The ground-state spin of Ni₆Cr₃ as a 9-site fragment of the triangular lattice

Sites 1, 3, 4, 6, 7, 9 are Ni²⁺ (s = 1); sites 2, 5, 8 are Cr³⁺ (s = 3/2). H = Σ J Sᵢ·Sⱼ over 12 bonds (model values, cm⁻¹):
J = 20 on 1–2, 2–3, 2–4, 3–5, 4–5, 5–6, 5–7, 6–8, 7–8, 8–9
J = 8 on 3–4, 6–7
Without diagonalizing, which total spin from 1/2 to 21/2 has the least energy E(S)? M is the total Sᶻ.

Bounds are rounded outwards (lower ones down, upper ones up). Differences and the percentage come from the printed bounds.

Lieb–Mattis fails on the loop 2–3–4–2, with its 3 antiferromagnetic bonds. A best collinear state turns 2, 5, 8 down and frustrates 3–4, 6–7, for an energy −316 + 2×16 = −284 and |M| = 3/2.

S(A) sums the spins on the sites A, and a ⊗ b → c gives the sizes of two spins and of their sum. In a coupled state Sᵢ acts as gᵢS(A) (projection theorem), with g = 1 at first. Joining A to B adds the energy K times the product S(A)·S(B), where K = Σ J gᵢgⱼ over the bonds between them:
  Align S(1,3,4) to 3: g = 1/3, inner bonds 8×1 = 8.
  Align S(6,7,9) to 3: g = 1/3, inner bonds 8×1 = 8.
  S(6,7,9) with S₈, 3 ⊗ 3/2 → 3/2: product (3.75 − 12 − 3.75)/2 = −6, K = 3×20×(1/3) = 20, energy −120; g scales by (12 − 6)/3.75 = 8/5 and −3/5.
  S(1,3,4) with S₂, 3 ⊗ 3/2 → 3/2: product (3.75 − 12 − 3.75)/2 = −6, K = 3×20×(1/3) = 20, energy −120; g scales by (12 − 6)/3.75 = 8/5 and −3/5.
  S(1,2,3,4) with S(6,7,8,9), 3/2 ⊗ 3/2 → 3: product (12 − 3.75 − 3.75)/2 = 2.25, K = 0, energy 0; g scales by 1/2 and 1/2.
  S(1,2,3,4,6,7,8,9) with S₅, 3 ⊗ 3/2 → 3/2: product (3.75 − 12 − 3.75)/2 = −6, K = 4×20×(4/15) = 64/3, energy −128.
So min E ≤ 2×8 − 2×120 − 128 = −352, with S = 3/2. A matrix-product state certifies E(3/2) ≤ −363.2. Any sector with a lower bound above that is out.

Split H − 30M into solvable pieces, whose minima add up to a lower bound. M′ is a piece's own M:
  10 S₂·S(1,3) − 15M′ is least at 3/2 ⊗ 2 → 1/2: 10×(−4.5) − 15×(1/2) = −52.5; likewise S₂·S(1,4), S₈·S(6,9) and S₈·S(7,9)
  2 S₅·S(3,4) − 3M′ is least at 3/2 ⊗ 2 → 1/2: 2×(−4.5) − 3×(1/2) = −10.5; likewise S₅·S(6,7)
  4 S(3,4,5)² − 12M′ is least at spin 1/2: 4×0.75 − 12×(1/2) = −3; likewise S(5,6,7)²
  10 S(2,5)·S(3,4) is least at 3 ⊗ 2 → 1: 10×(−8) = −80; likewise S(5,8)·S(6,7)
Bonds in several pieces get their full J: 2×10 = 20 on 1–2, 2–3; 10 + 8 + 2 = 20 on 3–5 (and bonds equivalent by symmetry). The pieces' fields total 2×15 = 30 on 1, 2, 8, 9; 15 + 12 + 3 = 30 on 3, 4, 6, 7; 2×12 + 2×3 = 30 on 5. Subtract the squares' s(s+1) terms, 62. The sum is −4×52.5 − 2×10.5 − 2×3 − 2×80 − 62 = −459, so at M = S, E(S) ≥ −459 + 30S. That reaches −363.2 at S ≈ 3.19, and excludes S ≥ 7/2.

A moment bound minimizes ⟨H⟩ requiring only ⟨O†O⟩ ≥ 0 for spin polynomials O of a given degree (at degree 3, scalars and vectors on connected sites), and that S² acts as S(S+1) in the moments used. Optimality adds two facts about a sector's lowest state: ⟨[H, Sᵢ·Sⱼ×Sₖ]⟩ = 0, and ⟨[O, [H, O]]⟩ ≥ 0 for O = Σ c Sᵢ·Sⱼ. Certified bounds on E(S) (costs are for S = 3/2), with a dash where one wasn't run:
S | multiplets | degree 1 (13 moments, <0.1 s) ≥ | degree 2 (181, 0.1 s) ≥ | + optimality (181, 0.3 s) ≥ | + degree 3 (436, 0.5 s) ≥ | trial ≤
1/2 | 721 | −470.71 | −349.69 | −348.98 | −347.30 | −346.63
3/2 | 1220 | −498.44 | −364.45 | −364.12 | −363.35 | −363.20
5/2 | 1380 | −507.50 | −337.85 | −337.03 | −334.82 | −333.62
7/2 | 1230 | −471.17 | −298.93 | – | – | –
The spins not listed are already excluded.

Degree 1 removes none; degree 2 removes S = 1/2 and 5/2. E(3/2) is enclosed to 0.15 cm⁻¹ (0.041% of 363.2). So the ground state has S = 3/2, as the collinear state suggests. The lowest level of another spin lies between −347.3 + 363.2 = 15.9 and −346.63 + 363.35 = 16.72 cm⁻¹ higher.

Uncertified mean ⟨Sᶻᵢ⟩ at M = S = 3/2 in the last relaxation (trial state in brackets): 0.70 (0.70) on {1,9}, −0.80 (−0.81) on {2,8}, 0.63 (0.64) on {3,4,6,7}, −0.83 (−0.84) on {5}. Over all sites they add up to M, apart from rounding.